Stark shift of fluoroketene at 80 kV/cm

Treat fluoroketene (SMILES O=C=CF) as a rigid rotor with principal axes a, b and c, ignoring nuclear spin. Its calculated dipole (B3LYP/def2-SVPD) is 0.18 D along the a axis and 1.33 D along the b axis. With no angular momentum about the field, a state is a function of the field's direction n = (x, y, z) in the frame (a, b, c). In GHz, with its rounded rotational constants, a coupling of 0.5034 per D·kV/cm and L = −i n×∇ on the unit sphere,

H = 56 L_x² + 4.54 L_y² + 4.2 L_z² − 7.2x − 53.6y.

Bound its lowest eigenvalue E, and how well 80 kV/cm orients the dipole. All claims are about this model, not about experiment.

Bounds, including derived ones and any figure marked "at least", are rounded outwards (lower ones down, upper ones up), and the field term's minimum is rounded down. Gaps and percentages come from the printed bounds.

The field term alone gives E ≥ −54.0815. To use the kinetic energy, take Barta's bound E ≥ min Hψ/ψ with ψ = exp(k·n). The linear part of this local energy is (8.74k_x − 7.2)x + (60.2k_y − 53.6)y, when k_z = 0, and the rest is −56(n×k)_x² − 4.54(n×k)_y² − 4.2(n×k)_z². Cancelling the linear part, with k ≈ (0.824, 0.89, 0), proves E ≥ −47.5. The better choice k = (0.2, 0.55, 0) has

Hψ/ψ ≈ −5.452x − 20.49y − 1.271x² + 0.924xy − 0.168y² − 17.122z².

Add 17.13(x² + y² + z² − 1), which is zero, and complete the squares:

15.86(x + 0.02913y − 0.1719)² + 16.95(y − 0.5998)² + 0.0084z² − 23.696.

Done in exact fractions, this gives E ≥ −23.70.

From above, k = (0.4, 0.76, 0) has |⟨n⟩| = coth 2|k| − 1/(2|k|) = 0.484390, with |k| = 0.858836, and energy (0.484390/0.858836)(4.37·0.4² + 30.1·0.76² − 7.2·0.4 − 53.6·0.76). Hence E ≤ −14.39.

For a convergent ladder, keep the spherical harmonics up to J, and within the rest replace the field term by its minimum, about −54.0815. That lowers H and leaves only shell J + 1 coupled; higher shells lie above 4.2(J + 2)(J + 3) − 54.0815. At J = 0 the coupled levels solve E = −7.2²/[3(−45.34 − E)] − 53.6²/[3(6.12 − E)], the rest of shell 1 lies at 6.46, and the bound is the least of all these.

J | lower | Ritz (upper) | gap/|E| | time
0 | −46 | 0 | 305% | 5 ms
1 | −32 | −13 | 126% | 5 ms
2 | −15.37 | −14.98 | 2.6% | 7 ms
3 | −15.1042 | −15.0963 | 0.052% | 6 ms
4 | −15.10118 | −15.10102 | 0.0011% | 7 ms
5 | −15.101131 | −15.101128 | 2.0×10⁻⁵% | 20 ms
6 | −15.101131 | −15.101130 | 6.6×10⁻⁶% | 10 ms

So the exponentials miss E by 57% from below and 4.7% from above, and the ladder passes them at J = 2 and J = 2. Second-order perturbation theory, −(7.2²/8.74 + 53.6²/60.2)/3 = −17.88, is too low by at least 2.7. Harmonic libration about the field, with quanta 21.31 and 77.19, gives half their sum less 54.0815, or −4.83, too high by at least 10. Taken alone, the dipole along a gives [−1.7326, −1.7325] and the dipole along b gives [−14.342, −14.341]; their sum is too low by at least 0.97.

E is concave in the field, and its slope against the relative field is −√(7.2² + 53.6²)⟨cos⟩, for the angle between dipole and field. At 79.2 and 80.8 kV/cm it is at least −14.837 and −15.3669, against at most −15.1011 midway. So (−14.837 + 15.1011)/0.01 ≤ √(7.2² + 53.6²)⟨cos⟩ ≤ (−15.1011 + 15.3669)/0.01, and for fluoroketene ⟨cos⟩ lies in [0.4883, 0.4915]. The last Ritz state has ⟨n⟩ = (0.207, 0.467, 0), uncertified, for a dipole along (0.133, 0.991, 0). The next eigenvalue of this H, 8.74 above E without a field, lies in [0.3924038, 0.3924041] by the last row's matrices, which is 15.4935 to 15.4936 above it.

Gaps and ratios use the printed bounds unless stated. Intermediate decimals and uncertified values are each rounded from full precision. The comparisons with E use the table's best bounds, which are tighter than the worked exponentials'.